# Squares built from the electrons' equations of motion: the π electrons of the molecule NB1C=N1

The molecule CH₃BN₂ (SMILES NB1C=N1, with its heavy atoms numbered from the left). Bond lengths in Å: N1–B 1.38; B–C, B–N4 1.46; C–N4 1.30. We keep 4 electrons in 4 atom-centred combinations of RHF/6-31G* orbitals, and freeze the other 24. They are 1 = p(N1), 2 = p(B), 3 = p(C), 4 = p(N4). Only the Coulomb integrals (pp|qq) are kept, and the mean field of the others is included in h.

H = Σ h_pq E_pq + ½ Σ (pq|rs) (E_pq E_rs − δ_qr E_ps), where E_pq = a†_p↑ a_q↑ + a†_p↓ a_q↓. It is defined by these rounded integrals, in units of 10 millihartree, with h_pq = h_qp and (pq|rs) = (qp|rs) = (rs|pq). Any others are zero.
h11 = −144, h22 = −111, h33 = −109, h44 = −121, h12 = −15, h13 = 3, h14 = 3, h23 = −12, h24 = −11, h34 = −14
(11|11) = 69, (11|22) = 32, (11|33) = 18, (11|44) = 19, (22|22) = 52, (22|33) = 30, (22|44) = 31, (33|33) = 63, (33|44) = 35, (44|44) = 74

Proved bounds are rounded outwards, and the gaps between them come from the printed numbers. Means, estimates and other approximate numbers below are rounded one at a time, so a list of them can miss its exact total in the last digit, and one that shows as zero may just be small. The bounds and gains that are used to compare choices come from unrounded coefficients, so a proof with rounded ones can differ from them. Choices that are combined are tuned again together, so their gains do not simply add.

The aim is to bound the lowest energy E of 4 electrons from below, with one pair of squares for each spin orbital. Write a1 = a_1↑, s1↓ = 2 a†_1↓ a_1↓ − 1, z1 = E_11 − 1, T12 = E_12 + E_21 and |A|² = A†A. In these terms,
H = −320 − 40.5 z1 + 8 z2 + 5.5 z3 + z4 − 15 T12 + 3 T13 + 3 T14 − 12 T23 − 11 T24 − 14 T34 + 34.5 z1² + 26 z2² + 31.5 z3² + 37 z4² + 32 z1 z2 + 18 z1 z3 + 19 z1 z4 + 30 z2 z3 + 31 z2 z4 + 35 z3 z4

## A trial state

For an upper bound use a Gutzwiller state ψ. Start from the determinant with these molecular orbitals, given as unnormalized combinations of orbitals 1 to 4:
two electrons in each of (0, 9, 17, 20) and (20, 5, −1, −2)
Expand it in occupations of the original orbitals, and multiply each term by g_p for every doubly occupied p, with g = (0.65, 0.9, 0.7, 0.6).
Summing exactly over its determinants gives, after rounding,
⟨z⟩ ≈ (0.74, −0.51, −0.18, −0.05), with the variances (0.21, 0.34, 0.34, 0.33)
⟨T12⟩ ≈ 1.23, ⟨T13⟩ ≈ −0.25, ⟨T14⟩ ≈ −0.42, ⟨T23⟩ ≈ 0.83, ⟨T24⟩ ≈ 0.81, ⟨T34⟩ ≈ 1.62
and E ≤ −382.41.

## The squares

The commutator [a_p, H] is a sum of hops h_pq a_q, plus a_p times the potential of the other electrons. Take an operator of that form, with adjustable coefficients:
B_p = (φ_p + Δ_p s_p↓) a_p + Σ f_pq a_q, with φ_p = v_p + Σ Λ_pq z_q, and both sums over q ≠ p.
If B_p were exactly [a_p, H − μN], and removing an electron from p and adding one to it each cost a sharp energy w, measured from the chemical potential μ, then w a_p + B_p and w a_p† − B_p† would both annihilate the ground state. Scaling w and B_p together only changes the weight of their squares, so our w needn't be that energy. So let G_p be (|w a_p + B_p|² + |w a_p† − B_p†|²)/4w, plus the same with the spins exchanged. Its terms with six fermion operators cancel, and expanding gives
G_p = w/2 + ½ Σ f_pq (1 − Λ_pq/2w) T_pq + Δ_p (2 z_p² − 1) + (1 + Δ_p/w) φ_p z_p + (Σ f_pq² + Δ_p² + φ_p²)/2w ≥ 0.
We allow an f_pq only where h_pq isn't zero. Then f_pq + f_qp ≈ 2 h_pq would pay for a whole hop, though it is usually best to pay for only part. Each Δ_p takes 2 Δ_p z_p² out of the repulsion, and the constant is least when w² ≈ Σ f_pq² + Δ_p² + v_p². Whatever hopping is left over can still be bounded by filling levels, and whatever repulsion is left over can be dropped, so long as it stays positive.

## Using only each orbital's own repulsion

Begin with every Λ = 0. For charges that add up to zero, the repulsion is at least about 10.4 Σ z², so equal Δ could be at most about 5.2. Tuning all the coefficients numerically, and keeping the best of five attempts after rounding, gives
w1 = 18.6, B1 = (−18.5 + 9.5 s1↓) a1 − 11.4 a2 + 2.7 a3 + 2.9 a4
w2 = 27, B2 = (12.8 + 3.6 s2↓) a2 − 16.5 a1 − 12.9 a3 − 12.2 a4
w3 = 17.5, B3 = (4.5 + 7.2 s3↓) a3 + 2.5 a1 − 8.4 a2 − 13 a4
w4 = 20.3, B4 = (1.7 + 9.4 s4↓) a4 + 3.2 a1 − 9.2 a2 − 15.1 a3

Expanded and rounded, without the terms that round to zero, these give
G1 ≈ 15.3 − 27.9 z1 − 5.7 T12 + 1.4 T13 + 1.5 T14 + 19 z1²
G2 ≈ 24.1 + 14.5 z2 − 8.3 T12 − 6.5 T23 − 6.1 T24 + 7.2 z2²
G3 ≈ 10.6 + 6.4 z3 + 1.3 T13 − 4.2 T23 − 6.5 T34 + 14.4 z3²
G4 ≈ 11 + 2.5 z4 + 1.6 T14 − 4.6 T24 − 7.6 T34 + 18.8 z4²

What the unrounded G leave is
H − Σ G ≈ −381 − 12.6 z1 − 6.5 z2 − 0.9 z3 − 1.5 z4 − 1.1 T12 + 0.4 T13 − 0.1 T14 − 1.4 T23 − 0.3 T24 + 0.1 T34 + 15.5 z1² + 18.8 z2² + 17.1 z3² + 18.2 z4² + 32 z1 z2 + 18 z1 z3 + 19 z1 z4 + 30 z2 z3 + 31 z2 z4 + 35 z3 z4
Exact elimination shows that its quadratic part W(z), before rounding, is nonnegative for charges that add up to zero, so we can drop the square W(z − m), with the tuned centre m = (0.59, −0.34, 0.04, −0.29), which has the same sum as z. With the unrounded coefficients, that leaves a constant of at least −345.79 and a matrix of terms in the E_pq whose eigenvalues, rounded down, are −10.57, −9.98, −9.93 and −6.86. Filling the lowest gives E ≥ −345.79 − 2·10.57 − 2·9.98 = −386.89.

The lower bound is at most 4.48 below the upper bound. Evaluating each nonnegative part in ψ shows where that slack lies.

| part | slack |
| --- | --- |
| G1 | 1.03 |
| G2 | 0.53 |
| G3 | 0.43 |
| G4 | 0.37 |
| the dropped square W(z − m) | 1.99 |
| the one-electron part, above its minimum | 0.13 |

## Adding the other orbitals' charges

The Δ are limited by the patterns of charges on which W nearly vanishes, and it is smallest on about (0.5, −0.8, 1.0, −0.7). These squares make each charge fluctuate, but say nothing about how different charges are correlated, so the bound acts as if they fluctuated together in the cheapest way. A term Λ_pq lets G_p limit the covariance of z_p and z_q, so it should help most where the covariance that the bound assumes is furthest from that in ψ. The table has every pair. The last column is the gain from allowing that pair's two Λ (computed, allowing several squares for each orbital, and not proved).

| pair | covariance that the bound assumes | in ψ | gain |
| --- | --- | --- | --- |
| 1–2 | −0.22 | −0.17 | 1.23 |
| 1–3 | 0.06 | −0.01 | 0.03 |
| 1–4 | 0.03 | −0.02 | 0.01 |
| 2–3 | −0.09 | −0.09 | 0.01 |
| 2–4 | −0.04 | −0.08 | 0.03 |
| 3–4 | −0.25 | −0.23 | 0.85 |

A pair can help with others though not alone, so we start from all those in the table, and leave out each in turn, smallest gain first, if 90% of their combined gain remains. With several squares still allowed, all the pairs in the table would together gain about 1.31, and 1–2 alone gives 1.23 of that. Tuning again as before, with just one G for each orbital, gives
w1 = 28.6, B1 = (−26.3 + 16.5 s1↓ + 8.1 z2) a1 − 14.9 a2 + 3.8 a3 + 3.9 a4
w2 = 29.8, B2 = (12.9 + 5.9 s2↓ + 4.4 z1) a2 − 16.8 a1 − 14.1 a3 − 12.9 a4
w3 = 17.3, B3 = (4.3 + 7.2 s3↓) a3 + 2.3 a1 − 8.2 a2 − 12.9 a4
w4 = 19.6, B4 = (1.3 + 9.4 s4↓) a4 + 2.7 a1 − 8.5 a2 − 14.7 a3

Expanded and rounded, without the terms that round to zero, these give
G1 ≈ 19.1 − 41.5 z1 − 7.4 z2 − 6.4 T12 + 1.9 T13 + 2 T14 + 33 z1² + 1.1 z2² + 12.8 z1 z2
G2 ≈ 23.2 + 1.9 z1 + 15.5 z2 − 7.8 T12 − 7.1 T23 − 6.5 T24 + 0.3 z1² + 11.8 z2² + 5.3 z1 z2
G3 ≈ 10.4 + 6.1 z3 + 1.2 T13 − 4.1 T23 − 6.5 T34 + 14.4 z3²
G4 ≈ 10.2 + 1.9 z4 + 1.4 T14 − 4.3 T24 − 7.4 T34 + 18.8 z4²

What the unrounded G leave is
H − Σ G ≈ −382.9 − 0.9 z1 − 0.6 z3 − 0.9 z4 − 0.8 T12 − 0.1 T13 − 0.3 T14 − 0.9 T23 − 0.3 T24 − 0.2 T34 + 1.2 z1² + 13.1 z2² + 17.1 z3² + 18.2 z4² + 14 z1 z2 + 18 z1 z3 + 19 z1 z4 + 30 z2 z3 + 31 z2 z4 + 35 z3 z4
Exact elimination shows that its quadratic part W(z), before rounding, is nonnegative for charges that add up to zero, so we can drop the square W(z − m), with the tuned centre m = (−0.02, −0.31, 0.24, 0.09), which has the same sum as z. With the unrounded coefficients, that leaves a constant of at least −387.14 and a matrix of terms in the E_pq whose eigenvalues, rounded down, are −0.25, 0.97, 0.97 and 2.49. Filling the lowest gives E ≥ −387.14 − 2·0.25 + 2·0.97 = −385.7.

The lower bound is at most 3.29 below the upper bound. Evaluating each nonnegative part in ψ shows where that slack lies.

| part | slack |
| --- | --- |
| G1 | 1.53 |
| G2 | 0.54 |
| G3 | 0.42 |
| G4 | 0.40 |
| the dropped square W(z − m) | 0.29 |
| the one-electron part, above its minimum | 0.10 |
| rounding of the total and of the rows above | 0.01 |

## Result

So −385.70 ≤ E ≤ −382.41 is proved for this Hamiltonian. The window is 3.29 wide (about 33 millihartree). Diagonalizing in floating point gives E ≈ −382.51, which isn't part of the proof.

# The same method for the π electrons of the molecule NB1C=N1 with its B–N4 bond stretched to 1.70 Å

The molecule CH₃BN₂ (SMILES NB1C=N1, with its heavy atoms numbered from the left), with its B–N4 bond stretched from 1.46 to 1.70 Å. Bond lengths in Å: N1–B 1.37; C–N4 1.28. We keep 4 electrons in 4 atom-centred combinations of RHF/6-31G* orbitals, and freeze the other 24. They are 1 = p(N1), 2 = p(B), 3 = p(C), 4 = p(N4). Only the Coulomb integrals (pp|qq) are kept, and the mean field of the others is included in h.

H = Σ h_pq E_pq + ½ Σ (pq|rs) (E_pq E_rs − δ_qr E_ps), where E_pq = a†_p↑ a_q↑ + a†_p↓ a_q↓. It is defined by these rounded integrals, in units of 10 millihartree, with h_pq = h_qp and (pq|rs) = (qp|rs) = (rs|pq). Any others are zero.
h11 = −143, h22 = −109, h33 = −111, h44 = −116, h12 = −15, h13 = 3, h14 = 1, h23 = −12, h24 = −7, h34 = −16
(11|11) = 69, (11|22) = 32, (11|33) = 18, (11|44) = 18, (22|22) = 51, (22|33) = 30, (22|44) = 28, (33|33) = 63, (33|44) = 36, (44|44) = 73

The aim is to bound the lowest energy E of 4 electrons from below, with one pair of squares for each spin orbital. Write a1 = a_1↑, s1↓ = 2 a†_1↓ a_1↓ − 1, z1 = E_11 − 1, T12 = E_12 + E_21 and |A|² = A†A. In these terms,
H = −317 − 40.5 z1 + 6.5 z2 + 4.5 z3 + 2.5 z4 − 15 T12 + 3 T13 + T14 − 12 T23 − 7 T24 − 16 T34 + 34.5 z1² + 25.5 z2² + 31.5 z3² + 36.5 z4² + 32 z1 z2 + 18 z1 z3 + 18 z1 z4 + 30 z2 z3 + 28 z2 z4 + 36 z3 z4

## A trial state

For an upper bound use a Gutzwiller state ψ. Start from the determinant with these molecular orbitals, given as unnormalized combinations of orbitals 1 to 4:
two electrons in each of (0, 19, 44, 50) and (50, 14, −3, −3)
Expand it in occupations of the original orbitals, and multiply each term by g_p for every doubly occupied p, with g = (0.65, 0.9, 0.75, 0.55).
Summing exactly over its determinants gives, after rounding,
⟨z⟩ ≈ (0.70, −0.54, −0.08, −0.09), with the variances (0.23, 0.32, 0.33, 0.31)
⟨T12⟩ ≈ 1.33, ⟨T13⟩ ≈ −0.32, ⟨T14⟩ ≈ −0.28, ⟨T23⟩ ≈ 0.70, ⟨T24⟩ ≈ 0.69, ⟨T34⟩ ≈ 1.68
and E ≤ −378.86.

## Using only each orbital's own repulsion

Begin with every Λ = 0. For charges that add up to zero, the repulsion is at least about 10.3 Σ z², so equal Δ could be at most about 5.2. Tuning all the coefficients numerically, and keeping the best of five attempts after rounding, gives
w1 = 18.3, B1 = (−17.5 + 8.6 s1↓) a1 − 11.8 a2 + 2.6 a3 + 2.2 a4
w2 = 16.8, B2 = (9.3 + 4 s2↓) a2 − 10.8 a1 − 7.7 a3 − 6.1 a4
w3 = 14.4, B3 = (1.9 + 5.3 s3↓) a3 + 2.1 a1 − 6.6 a2 − 11.4 a4
w4 = 22.4, B4 = (3.5 + 10.4 s4↓) a4 + 2.8 a1 − 8.2 a2 − 17.7 a3

Expanded and rounded, without the terms that round to zero, these give
G1 ≈ 15.1 − 25.7 z1 − 5.9 T12 + 1.3 T13 + 1.1 T14 + 17.2 z1²
G2 ≈ 13.8 + 11.5 z2 − 5.4 T12 − 3.9 T23 − 3.1 T24 + 8 z2²
G3 ≈ 9.2 + 2.6 z3 + 1.1 T13 − 3.3 T23 − 5.7 T34 + 10.6 z3²
G4 ≈ 12.2 + 5.1 z4 + 1.4 T14 − 4.1 T24 − 8.9 T34 + 20.8 z4²

What the unrounded G leave is
H − Σ G ≈ −367.2 − 14.8 z1 − 5 z2 + 1.9 z3 − 2.6 z4 − 3.7 T12 + 0.7 T13 − 1.5 T14 − 4.9 T23 + 0.2 T24 − 1.5 T34 + 17.3 z1² + 17.5 z2² + 20.9 z3² + 15.7 z4² + 32 z1 z2 + 18 z1 z3 + 18 z1 z4 + 30 z2 z3 + 28 z2 z4 + 36 z3 z4
Exact elimination shows that its quadratic part W(z), before rounding, is nonnegative for charges that add up to zero, so we can drop the square W(z − m), with the tuned centre m = (0.62, −0.34, 0.16, −0.44), which has the same sum as z. With the unrounded coefficients, that leaves a constant of at least −340.42 and a matrix of terms in the E_pq whose eigenvalues, rounded down, are −12.81, −8.6, −8.58 and 0.8. Filling the lowest gives E ≥ −340.42 − 2·12.81 − 2·8.6 = −383.24.

The lower bound is at most 4.38 below the upper bound.

| part | slack |
| --- | --- |
| G1 | 0.80 |
| G2 | 0.51 |
| G3 | 0.32 |
| G4 | 0.24 |
| the dropped square W(z − m) | 2.06 |
| the one-electron part, above its minimum | 0.45 |

## Adding the other orbitals' charges

The Δ are limited by the patterns of charges on which W nearly vanishes, and it is smallest on about (−0.5, 1.0, 0.5, −1.0). The table has every pair. The last column is the gain from allowing that pair's two Λ (computed, allowing several squares for each orbital, and not proved).

| pair | covariance that the bound assumes | in ψ | gain |
| --- | --- | --- | --- |
| 1–2 | −0.21 | −0.20 | 0.94 |
| 1–3 | 0.18 | −0.02 | 0.34 |
| 1–4 | −0.12 | −0.01 | 0.15 |
| 2–3 | −0.22 | −0.07 | 0.21 |
| 2–4 | 0.13 | −0.05 | 0.30 |
| 3–4 | −0.27 | −0.25 | 0.77 |

A pair can help with others though not alone, so we start from all those in the table, and leave out each in turn, smallest gain first, if 90% of their combined gain remains. With several squares still allowed, all the pairs in the table would together gain about 1.41, and 1–2 and 1–3 alone give 1.35 of that. Tuning again as before, with just one G for each orbital, gives
w1 = 29.5, B1 = (−26 + 16.3 s1↓ + 8.4 z2 + 0.6 z3) a1 − 16.2 a2 + 3.8 a3 + 3.1 a4
w2 = 20.5, B2 = (9.3 + 6.6 s2↓ + 5.4 z1) a2 − 11.4 a1 − 9.1 a3 − 7 a4
w3 = 16.4, B3 = (3.4 + 6.2 s3↓ − 2 z1) a3 + 2.2 a1 − 7.3 a2 − 13.1 a4
w4 = 20.1, B4 = (2.7 + 9.6 s4↓) a4 + 2.1 a1 − 6.9 a2 − 16 a3

Expanded and rounded, without the terms that round to zero, these give
G1 ≈ 19.3 − 40.4 z1 − 7.4 z2 − 0.5 z3 − 6.9 T12 + 1.9 T13 + 1.6 T14 + 32.6 z1² + 1.2 z2² + 13 z1 z2 + 0.9 z1 z3 + 0.2 z2 z3
G2 ≈ 13.2 + 2.4 z1 + 12.3 z2 − 4.9 T12 − 4.6 T23 − 3.5 T24 + 0.7 z1² + 13.2 z2² + 7.1 z1 z2
G3 ≈ 10.5 − 0.4 z1 + 4.7 z3 + 1.2 T13 − 3.7 T23 − 6.6 T34 + 0.1 z1² + 12.4 z3² − 2.8 z1 z3
G4 ≈ 10.6 + 4 z4 + 1.1 T14 − 3.5 T24 − 8 T34 + 19.2 z4²

What the unrounded G leave is
H − Σ G ≈ −370.6 − 2.2 z1 + 1.6 z2 + 0.3 z3 − 1.5 z4 − 3.1 T12 − 1.6 T14 − 3.8 T23 − 0.1 T24 − 1.5 T34 + 1.1 z1² + 11.1 z2² + 19.1 z3² + 17.3 z4² + 11.8 z1 z2 + 19.8 z1 z3 + 18 z1 z4 + 29.8 z2 z3 + 28 z2 z4 + 36 z3 z4
Exact elimination shows that its quadratic part W(z), before rounding, is nonnegative for charges that add up to zero, so we can drop the square W(z − m), with the tuned centre m = (0.06, −0.12, 0.02, 0.04), which has the same sum as z. With the unrounded coefficients, that leaves a constant of at least −368.12 and a matrix of terms in the E_pq whose eigenvalues, rounded down, are −5.82, −1.16, −1.11 and 5.59. Filling the lowest gives E ≥ −368.12 − 2·5.82 − 2·1.16 = −382.08.

The lower bound is at most 3.22 below the upper bound.

| part | slack |
| --- | --- |
| G1 | 1.25 |
| G2 | 0.59 |
| G3 | 0.39 |
| G4 | 0.23 |
| the dropped square W(z − m) | 0.33 |
| the one-electron part, above its minimum | 0.43 |

## Result

So −382.08 ≤ E ≤ −378.86 is proved for this Hamiltonian. The window is 3.22 wide (about 32 millihartree). Diagonalizing in floating point gives E ≈ −378.90, which isn't part of the proof.

# The same method for the π electrons of the molecule NB1C=N1 with its B–N4 bond stretched to 2.10 Å

The molecule CH₃BN₂ (SMILES NB1C=N1, with its heavy atoms numbered from the left), with its B–N4 bond stretched from 1.46 to 2.10 Å. Bond lengths in Å: N1–B 1.35; C–N4 1.23. We keep 4 electrons in 4 atom-centred combinations of RHF/6-31G* orbitals, and freeze the other 24. They are 1 = p(N1), 2 = p(B), 3 = p(C), 4 = p(N4). Only the Coulomb integrals (pp|qq) are kept, and the mean field of the others is included in h.

H = Σ h_pq E_pq + ½ Σ (pq|rs) (E_pq E_rs − δ_qr E_ps), where E_pq = a†_p↑ a_q↑ + a†_p↓ a_q↓. It is defined by these rounded integrals, in units of 10 millihartree, with h_pq = h_qp and (pq|rs) = (qp|rs) = (rs|pq). Any others are zero.
h11 = −143, h22 = −106, h33 = −113, h44 = −113, h12 = −14, h13 = 3, h23 = −11, h24 = −2, h34 = −17
(11|11) = 70, (11|22) = 33, (11|33) = 18, (11|44) = 18, (22|22) = 51, (22|33) = 29, (22|44) = 23, (33|33) = 63, (33|44) = 37, (44|44) = 74

The aim is to bound the lowest energy E of 4 electrons from below, with one pair of squares for each spin orbital. Write a1 = a_1↑, s1↓ = 2 a†_1↓ a_1↓ − 1, z1 = E_11 − 1, T12 = E_12 + E_21 and |A|² = A†A. In these terms,
H = −317 − 39 z1 + 4.5 z2 + 2.5 z3 + 2 z4 − 14 T12 + 3 T13 − 11 T23 − 2 T24 − 17 T34 + 35 z1² + 25.5 z2² + 31.5 z3² + 37 z4² + 33 z1 z2 + 18 z1 z3 + 18 z1 z4 + 29 z2 z3 + 23 z2 z4 + 37 z3 z4

## A trial state

For an upper bound use a Gutzwiller state ψ. Start from the determinant with these molecular orbitals, given as unnormalized combinations of orbitals 1 to 4:
two electrons in each of (0, 7, 21, 25) and (50, 15, −2, −3)
Expand it in occupations of the original orbitals, and multiply each term by g_p for every doubly occupied p, with g = (0.6, 0.9, 0.85, 0.5).
Summing exactly over its determinants gives, after rounding,
⟨z⟩ ≈ (0.64, −0.54, −0.01, −0.09), with the variances (0.26, 0.31, 0.33, 0.31)
⟨T12⟩ ≈ 1.46, ⟨T13⟩ ≈ −0.24, ⟨T23⟩ ≈ 0.56, ⟨T24⟩ ≈ 0.49, ⟨T34⟩ ≈ 1.75
and E ≤ −373.50.

## Using only each orbital's own repulsion

Begin with every Λ = 0. For charges that add up to zero, the repulsion is at least about 10.2 Σ z², so equal Δ could be at most about 5.1. Tuning all the coefficients numerically, and keeping the best of five attempts after rounding, gives
w1 = 11.5, B1 = (−10 + 5.3 s1↓) a1 − 8.2 a2 + 0.8 a3
w2 = 19.7, B2 = (10.8 + 5.6 s2↓) a2 − 14 a1 − 8.8 a3 − 4.3 a4
w3 = 9.5, B3 = (0.4 + 2.8 s3↓) a3 + 0.7 a1 − 4.3 a2 − 8 a4
w4 = 25, B4 = (5.3 + 12 s4↓) a4 − 5.5 a2 − 21 a3

Expanded and rounded, without the terms that round to zero, these give
G1 ≈ 9 − 14.6 z1 − 4.1 T12 + 0.4 T13 + 10.6 z1²
G2 ≈ 15.4 + 13.9 z2 − 7 T12 − 4.4 T23 − 2.2 T24 + 11.2 z2²
G3 ≈ 6.7 + 0.5 z3 + 0.4 T13 − 2.2 T23 − 4 T34 + 5.6 z3²
G4 ≈ 13.4 + 7.8 z4 − 2.8 T24 − 10.5 T34 + 24 z4²

What the unrounded G leave is
H − Σ G ≈ −361.5 − 24.4 z1 − 9.4 z2 + 2 z3 − 5.8 z4 − 2.9 T12 + 2.3 T13 − 4.5 T23 + 2.9 T24 − 2.5 T34 + 24.4 z1² + 14.3 z2² + 25.9 z3² + 13 z4² + 33 z1 z2 + 18 z1 z3 + 18 z1 z4 + 29 z2 z3 + 23 z2 z4 + 37 z3 z4
Exact elimination shows that its quadratic part W(z), before rounding, is nonnegative for charges that add up to zero, so we can drop the square W(z − m), with the tuned centre m = (0.56, −0.31, 0.01, −0.26), which has the same sum as z. With the unrounded coefficients, that leaves a constant of at least −332.27 and a matrix of terms in the E_pq whose eigenvalues, rounded down, are −13.41, −10.17, −10.15 and 1.15. Filling the lowest gives E ≥ −332.27 − 2·13.41 − 2·10.17 = −379.43.

The lower bound is at most 5.93 below the upper bound.

| part | slack |
| --- | --- |
| G1 | 0.59 |
| G2 | 0.90 |
| G3 | 0.29 |
| G4 | 0.49 |
| the dropped square W(z − m) | 3.00 |
| the one-electron part, above its minimum | 0.66 |

## Adding the other orbitals' charges

The Δ are limited by the patterns of charges on which W nearly vanishes, and it is smallest on about (−0.5, 1.0, 0.0, −0.5). The table has every pair. The last column is the gain from allowing that pair's two Λ (computed, allowing several squares for each orbital, and not proved).

| pair | covariance that the bound assumes | in ψ | gain |
| --- | --- | --- | --- |
| 1–2 | −0.22 | −0.24 | 0.81 |
| 1–3 | 0.24 | −0.01 | 1.38 |
| 1–4 | −0.19 | −0.01 | 1.04 |
| 2–3 | −0.30 | −0.05 | 1.21 |
| 2–4 | 0.23 | −0.03 | 1.35 |
| 3–4 | −0.29 | −0.27 | 0.79 |

A pair can help with others though not alone, so we start from all those in the table, and leave out each in turn, smallest gain first, if 90% of their combined gain remains. With several squares still allowed, all the pairs in the table would together gain about 2.28, and 1–3, 2–3 and 2–4 alone give 2.08 of that. Tuning again as before, with just one G for each orbital, gives
w1 = 30, B1 = (−26.8 + 13.6 s1↓ − 1.7 z3) a1 − 21 a2 + 2 a3
w2 = 4.4, B2 = (0.3 − 0.1 s2↓ − 10.5 z3 − 11.8 z4) a2 − 3.1 a1 − 4.2 a3 − 2.2 a4
w3 = 32.3, B3 = (−1 + 12.2 s3↓ + 16.6 z1 + 17.6 z2) a3 + 1.6 a1 − 10.2 a2 − 26.8 a4
w4 = 6.5, B4 = (1 + 3.2 s4↓ − 0.5 z2) a4 − 1.4 a2 − 5.4 a3

Expanded and rounded, without the terms that round to zero, these give
G1 ≈ 23.9 − 38.9 z1 + 1.5 z3 − 10.5 T12 + T13 + 27.2 z1² − 2.5 z1 z3
G2 ≈ 6 + 0.3 z2 − 0.7 z3 − 0.8 z4 − 1.6 T12 − 4.6 T23 − 2.6 T24 − 0.2 z2² + 12.5 z3² + 15.8 z4² − 10.3 z2 z3 − 11.5 z2 z4 + 28.2 z3 z4
G3 ≈ 19 − 0.5 z1 − 0.5 z2 − 1.4 z3 + 0.6 T13 − 3.7 T23 − 13.4 T34 + 4.3 z1² + 4.8 z2² + 24.4 z3² + 9 z1 z2 + 22.9 z1 z3 + 24.2 z2 z3
G4 ≈ 3.3 − 0.1 z2 + 1.5 z4 − 0.7 T24 − 2.7 T34 + 6.4 z4² − 0.7 z2 z4

What the unrounded G leave is
H − Σ G ≈ −369.2 + 0.5 z1 + 4.8 z2 + 3.1 z3 + 1.3 z4 − 2 T12 + 1.4 T13 − 2.7 T23 + 1.3 T24 − 0.9 T34 + 3.5 z1² + 20.9 z2² − 5.5 z3² + 14.8 z4² + 24 z1 z2 − 2.4 z1 z3 + 18 z1 z4 + 15 z2 z3 + 35.3 z2 z4 + 8.8 z3 z4
Exact elimination shows that its quadratic part W(z), before rounding, is nonnegative for charges that add up to zero, so we can drop the square W(z − m), with the tuned centre m = (0.57, −0.23, −0.01, −0.33), which has the same sum as z. With the unrounded coefficients, that leaves a constant of at least −348.48 and a matrix of terms in the E_pq whose eigenvalues, rounded down, are −7.98, −6.56, −6.5 and 0.24. Filling the lowest gives E ≥ −348.48 − 2·7.98 − 2·6.56 = −377.56.

The lower bound is at most 4.06 below the upper bound.

| part | slack |
| --- | --- |
| G1 | 1.50 |
| G2 | 1.23 |
| G3 | 0.46 |
| G4 | 0.14 |
| the dropped square W(z − m) | 0.31 |
| the one-electron part, above its minimum | 0.41 |
| rounding of the total and of the rows above | 0.01 |

## Result

So −377.56 ≤ E ≤ −373.50 is proved for this Hamiltonian. The window is 4.06 wide (about 41 millihartree). Diagonalizing in floating point gives E ≈ −373.58, which isn't part of the proof.